Finite-size gap criteria for a 4-state chain with a matrix-product ground state

On an infinite chain with the states |0⟩, |1⟩, |2⟩, |3⟩, Ω has amplitudes ⋯A(s₁)A(s₂)⋯, where
A(0) = [[1,1], [0,−1]]
A(1) = [[2,0], [−1,0]]
A(2) = [[1,0], [1,0]]
A(3) = [[1,0], [0,1]]
In H = Σhᵢ, each h projects 2 adjacent sites on the kernel of their density matrix in Ω. Bound the bulk gap Δ.

All bounds are rounded outwards (lower ones down, upper ones up). The percentage width comes from the printed bounds, as does the percentage after “at least”, which is rounded down.

The entries of A(s₁)A(s₂) give the 2-site states that occur in Ω:
(1,1): |00⟩ + |01⟩ + 2|02⟩ + |03⟩ + 2|10⟩ + 4|11⟩ + 2|12⟩ + 2|13⟩ + |20⟩ + 2|21⟩ + |22⟩ + |23⟩ + |30⟩ + 2|31⟩ + |32⟩ + |33⟩
(1,2): |03⟩ + 2|10⟩ + |20⟩ + |30⟩
(2,1): |01⟩ − |02⟩ − |10⟩ − 2|11⟩ − |12⟩ − |13⟩ + |20⟩ + 2|21⟩ + |22⟩ + |23⟩ − |31⟩ + |32⟩
(2,2): |00⟩ − |03⟩ − |10⟩ + |20⟩ − |30⟩ + |33⟩
They span 4 of 16 dimensions. Products of length 1 span all 2×2 matrices and 2 sites have exactly 4 zero-energy states. So on any longer stretch those differ only by their end indices, and Ω is the infinite chain's only one. The range of h is the orthogonal complement, spanned by these vectors:
|00⟩ − |33⟩
|01⟩ − |22⟩
|01⟩ − |23⟩
|01⟩ − |32⟩
|02⟩ − |12⟩
|02⟩ − |13⟩
|02⟩ − |31⟩
|03⟩ − |30⟩
|11⟩ − |12⟩ − |13⟩
|21⟩ − |22⟩ − |23⟩
|00⟩ − |01⟩ + |03⟩ − |10⟩ + |30⟩
|00⟩ + |01⟩ − |02⟩ − |03⟩ + |10⟩ − |20⟩

H² is H plus anticommutators, and only those of overlapping terms can be negative. Projectors obey {h₁,h₂} ≥ −c(h₁ + h₂), where c² is the largest eigenvalue x < 1 of h₁h₂. Its distinct blocks with such an x above 0:
On the 64 states connected to |000⟩ h₁ and h₂ have ranks 48 and 48; (x − 1)³⁶(121500x² − 48900x + 3991)(79092x² − 42380x + 4605) = 0; x = 0.384
So c ≤ 0.62: H² ≥ (1 − 2c)H has coefficient −0.24 and fails.

Finite-size criteria. Let εₘ be the least nonzero level of m consecutive terms. Here ε₄ ≥ 0.2719, so for weights wⱼ the translates of (Σwⱼhⱼ)² sum to at least ε₄(Σwⱼ)²H/4, by Cauchy–Schwarz. That sum counts the products of terms n apart with weight qₙ = Σwⱼwⱼ₊ₙ. Compared with q₁H², it lacks only products of commuting terms, which are ≥ 0, and h² = h bounds its excess.
Knabe's flat weights: w = (1, 1, 1, 1), q = (4, 3, 2, 1), so 3H² + H ≥ (4²/4)·0.2719H, and Δ ≥ 0.0292.
Gosset and Mozgunov's j(m + 1 − j): w = (2, 3, 3, 2), q = (26, 21, 12, 4), so 21H² + 5H ≥ (10²/4)·0.2719H, and Δ ≥ 0.0855.

The transfer map E(X) = ΣA(s)XA(s)ᵀ is [[7,1,1,1], [−1,0,0,−1], [−1,0,0,−1], [2,0,0,2]] on X₁₁,X₁₂,X₂₁,X₂₂. From x²(x − 2)(x − 7) = 0 its top eigenvalue is λ = 7, with left eigenvector L = [[7,1], [1,1]] and right R = [[5,−1], [−1,2]]. The next in modulus is 2, so the correlation length is 0.798.

One site has density matrix [[35,53,34,28], [53,125,70,64], [34,70,50,38], [28,64,38,35]]/245. A single mode Σₓe^(ikx)(Oₓ − ⟨O⟩)Ω is orthogonal to Ω, so Δ is at most its energy f/S, where f and S are the Fourier sums over all x of ⟨O₀†HOₓ⟩ and of the connected Cₓ = ⟨O₀†Oₓ⟩. Cₓ and S come from unrounded values. The 9 best distinct bounds from the |s⟩⟨t|, with k the best multiple of π/2 or π/3 for each O:
O | ⟨O⟩ | C₀, C₁, C₂ | f | k | S | Δ ≤
|0⟩⟨0| | 1/7 | 6/49, 0, 0 | 97/650 − (29/15925) cos k | 0 | 6/49 | 313/260
|0⟩⟨1| | 53/245 | 0.463, −0.0141, 0.00360 | 229/455 − 0.0630 cos k | 0 | 0.445 | 0.990
|0⟩⟨2| | 34/245 | 0.185, 0.0134, 54/60025 | 17/70 + 0.0182 cos k | 0 | 0.214 | 1.22
|0⟩⟨3| | 4/35 | 159/1225, 9/1225, 18/8575 | 97/650 + (29/15925) cos k | 0 | 921/6125 | 1.01
|1⟩⟨0| | 53/245 | 0.0961, −0.0141, 0.00360 | 0.1245 − 0.03316 cos k | 0 | 0.07785 | 1.18
|1⟩⟨2| | 2/7 | 6/49, 0, 0 | 0.156 + (68/15925) cos k | π | 6/49 | 1.24
|2⟩⟨1| | 2/7 | 3/7, 0, 0 | 0.543 − 0.0566 cos k | 0 | 3/7 | 1.14
|2⟩⟨2| | 10/49 | 390/2401, −30/2401, 0 | 92/441 − 0.0242 cos k | π | 450/2401 | 1.25
|2⟩⟨3| | 38/245 | 0.119, 0.00510, 36/60025 | 0.155 − 0.000218 cos k | 0 | 0.131 | 1.19
Optimizing a plane wave of one tensor B that replaces the A's on 1, 2, 3, 4 sites (12, 48, 192, 768 parameters, 5 s) gives Δ ≤ 0.368, 0.360, 0.358, 0.357 at k = 0.

The lower bounds from each length follow. A semidefinite program also finds a γ for which H² − γH splits into positive m-term pieces and positive distant products, so Δ ≥ γ.
m | largest matrix | εₘ ≥ | Knabe | Gosset–Mozgunov | unknowns in the program | γ | seconds
2 | 64 | 0.3800 | none | none | 78 | 0.154 | 0.07
3 | 256 | 0.2865 | none | none | 1830 | 0.279 | 5
4 | 1024 | 0.2719 | 0.0292 | 0.0855 | – | not run | 1

So 0.279 ≤ Δ ≤ 0.357, a width of 22% of the upper bound. The level ε₄ ≤ 0.2720, with 9, 31, 41, 19% of its energy on successive terms, lies at least 2.5% below Δ: the ends put it inside the bulk gap.

Multiplying A(0) by t and rebuilding h gives these brackets, from γ on 3 terms and B on 3 sites:
t | correlation length | Δ
1/3 | 0.587 | 0.271 to 0.540
1/2 | 0.621 | 0.368 to 0.497
1 | 0.798 | 0.279 to 0.358
2 | 1.44 | 0.0640 to 0.142
3 | 2.47 | 0.00744 to 0.0530